Barta and Temple with polynomials for a quadratic-plus-quartic potential in a box

(a) A particle in the interval |x| < 1, with ψ = 0 on the boundary, has H = −d²/dx² + V with V = 2x² − 2x⁴ (ħ²/2m = 1). E₀ is its lowest energy. Enclose E₀.
(b) As in (a), with V = 8x² − 2x⁴.
(c) As in (a), with V = 20x² − 2x⁴.

Bounds are rounded outwards (lower ones down, upper ones up), the second level without V is rounded down, and energy variances are rounded up. Gaps and percentages come from the rounded numbers as printed.

(a) The ground state has no node, so work among even states. By symmetry all formulas are written for x > 0.

If ψ > 0 inside, Barta's inequality gives E₀ ≥ inf U, where U = Hψ/ψ.

For ψ = (1 − x²)(1 − x²/5) = 1 − 6x²/5 + x⁴/5, Hψ = 12/5 − 2x²/5 − 22x⁴/5 + 14x⁶/5 − 2x⁸/5, and
  (5 − x²)(U − 12/5) = 62x²/5 − 12x⁴ + 2x⁶ = x²(1 − x²)(10 − 2x²) + 12x²/5 ≥ 0
so E₀ ≥ 12/5 = 2.4.

Without V the second level of this sector is 9π²/4 > 22. As
  V = 2x² − 2x⁴ = 2x²(1 − x²) ≥ 0
H's second level is E₁ ≥ 22 = ρ. If E₁ ≥ ρ, then (H − E₀)(H − ρ) ≥ 0, so a state of mean energy η < ρ and variance σ² gives Temple's bounds η − σ²/(ρ − η) ≤ E₀ ≤ η.

For ψ = 1 − 7x²/6 + x⁴/6, (H − 3)ψ = −2/3 + 7x²/2 − 29x⁴/6 + 8x⁶/3 − x⁸/3. Averaging over the normalized measure, ⟨xⁿ⟩ = 1/(n + 1). Then
  ‖ψ‖² = ⟨1 − 7x²/3 + 61x⁴/36 − 7x⁶/18 + x⁸/36⟩ = 1 − 7/9 + 61/180 − 1/18 + 1/324 = 206/405
  (ψ, (H − 3)ψ) = ⟨−2/3 + 77x²/18 − 325x⁴/36 + 80x⁶/9 − 17x⁸/4 + 5x¹⁰/6 − x¹²/18⟩ = −2/3 + 77/54 − 65/36 + 80/63 − 17/36 + 5/66 − 1/234 = −4789/27027
  ‖(H − 3)ψ‖² = ⟨4/9 − 14x²/3 + 673x⁴/36 − 673x⁶/18 + 1529x⁸/36 − 253x¹⁰/9 + 31x¹²/3 − 16x¹⁴/9 + x¹⁶/9⟩ = 4/9 − 14/9 + 673/180 − 673/126 + 1529/324 − 23/9 + 31/39 − 16/135 + 1/153 = 16663/125307
so η = 3 + (−4789/27027)/(206/405) = 546783/206206 and σ² = (16663/125307)/(206/405) − (71835/206206)² < 0.141. Thus E₀ ≥ 546783/206206 − 0.141/(22 − 546783/206206) > 2.6443.

So 2.6443 ≤ E₀ ≤ 2.6517, a gap of 0.30% of the kinetic energy (2.47). Numerically (uncertified) E₀ ≈ 2.64531. On the same scale the lower bounds 2.4000 and 2.6443 miss it by 9.9% and 0.041%, and the upper by 0.26%.

(b) For ψ = (1 − x²)(1 − x²/5) = 1 − 6x²/5 + x⁴/5, Hψ = 12/5 + 28x²/5 − 58x⁴/5 + 4x⁶ − 2x⁸/5, and
  (5 − x²)(U − 12/5) = 212x²/5 − 18x⁴ + 2x⁶ = 2x²(x² − 9/2)² + 19x²/10 ≥ 0
so E₀ ≥ 12/5 = 2.4.

For ψ = (1 − x²)(1 − 16x²/25 + 8x⁴/25) = 1 − 41x²/25 + 24x⁴/25 − 8x⁶/25, Hψ = 82/25 − 88x²/25 − 138x⁴/25 + 274x⁶/25 − 112x⁸/25 + 16x¹⁰/25, and
  (1 − x)(1 + x)(25 − 16x² + 8x⁴)(U − 82/25) = 1162x²/25 − 5418x⁴/25 + 7506x⁶/25 − 112x⁸ + 16x¹⁰ = 16x²(x⁴ − 7x²/2 + 7/5)² + (1486/25)x²(x² − 749/1486)² + 707x²/37150 ≥ 0
so E₀ ≥ 82/25 = 3.28.

As
  V = 8x² − 2x⁴ = x²(8 − 2x²) ≥ 0
H's second level is E₁ ≥ 22 = ρ.

For ψ = 1 − 4x²/3 + x⁴/3, (H − 3)ψ = −1/3 + 8x² − 41x⁴/3 + 16x⁶/3 − 2x⁸/3. Averaging over the normalized measure, ⟨xⁿ⟩ = 1/(n + 1). Then
  ‖ψ‖² = ⟨1 − 8x²/3 + 22x⁴/9 − 8x⁶/9 + x⁸/9⟩ = 1 − 8/9 + 22/45 − 8/63 + 1/81 = 1376/2835
  (ψ, (H − 3)ψ) = ⟨−1/3 + 76x²/9 − 220x⁴/9 + 236x⁶/9 − 37x⁸/3 + 8x¹⁰/3 − 2x¹²/9⟩ = −1/3 + 76/27 − 44/9 + 236/63 − 37/27 + 8/33 − 2/117 = 1744/9009
  ‖(H − 3)ψ‖² = ⟨1/9 − 16x²/3 + 658x⁴/9 − 2000x⁶/9 + 2453x⁸/9 − 1408x¹⁰/9 + 140x¹²/3 − 64x¹⁴/9 + 4x¹⁶/9⟩ = 1/9 − 16/9 + 658/45 − 2000/63 + 2453/81 − 128/9 + 140/39 − 64/135 + 4/153 = 51760/125307
so η = 3 + (1744/9009)/(1376/2835) = 41799/12298 and σ² = (51760/125307)/(1376/2835) − (4905/12298)² < 0.692. Thus E₀ ≥ 41799/12298 − 0.692/(22 − 41799/12298) > 3.361.

So 3.361 ≤ E₀ ≤ 3.399, a gap of 1.5% of the kinetic energy (2.52). Numerically (uncertified) E₀ ≈ 3.3761. On the same scale the lower bounds 2.400, 3.280 and 3.361 miss it by 39%, 3.8% and 0.60%, and the upper by 0.91%.

(c) For ψ = (1 − x²)(1 − 7x²/6 + 5x⁴/6) = 1 − 13x²/6 + 2x⁴ − 5x⁶/6, Hψ = 13/3 − 4x² − 61x⁴/3 + 133x⁶/3 − 62x⁸/3 + 5x¹⁰/3, and
  (1 − x)(1 + x)(6 − 7x² + 5x⁴)(U − 13/3) = 97x²/3 − 174x⁴ + 863x⁶/3 − 124x⁸ + 10x¹⁰ = x²(x² − 2/5)²[(1 − x²)(106 − 10x²) + 1309/15] + x²(529/375 − 62x²/75) ≥ 0
so E₀ ≥ 13/3 > 4.3333.

As
  V = 20x² − 2x⁴ = x²(20 − 2x²) ≥ 0
H's second level is E₁ ≥ 22 = ρ.

For ψ = 1 − 2x² + 3x⁴/2 − x⁶/2, (H − 5)ψ = −1 + 12x² − 69x⁴/2 + 73x⁶/2 − 13x⁸ + x¹⁰. Averaging over the normalized measure, ⟨xⁿ⟩ = 1/(n + 1). Then
  ‖ψ‖² = ⟨1 − 4x² + 7x⁴ − 7x⁶ + 17x⁸/4 − 3x¹⁰/2 + x¹²/4⟩ = 1 − 4/3 + 7/5 − 1 + 17/36 − 3/22 + 1/52 = 2714/6435
  (ψ, (H − 5)ψ) = ⟨−1 + 14x² − 60x⁴ + 124x⁶ − 575x⁸/4 + 99x¹⁰ − 159x¹²/4 + 8x¹⁴ − x¹⁶/2⟩ = −1 + 14/3 − 12 + 124/7 − 575/36 + 9 − 159/52 + 8/15 − 1/34 = −10097/69615
  ‖(H − 5)ψ‖² = ⟨1 − 24x² + 213x⁴ − 901x⁶ + 8369x⁸/4 − 5665x¹⁰/2 + 9013x¹²/4 − 1018x¹⁴ + 242x¹⁶ − 26x¹⁸ + x²⁰⟩ = 1 − 8 + 213/5 − 901/7 + 8369/36 − 515/2 + 9013/52 − 1018/15 + 242/17 − 26/19 + 1/21 = 43967/188955
so η = 5 + (−10097/69615)/(2714/6435) = 65381/14042 and σ² = (43967/188955)/(2714/6435) − (4829/14042)² < 0.434. Thus E₀ ≥ 65381/14042 − 0.434/(22 − 65381/14042) > 4.6310.

So 4.6310 ≤ E₀ ≤ 4.6562, a gap of 0.91% of the kinetic energy (2.76). Numerically (uncertified) E₀ ≈ 4.64210. On the same scale the lower bounds 4.3333 and 4.6310 miss it by 11% and 0.40%, and the upper by 0.51%.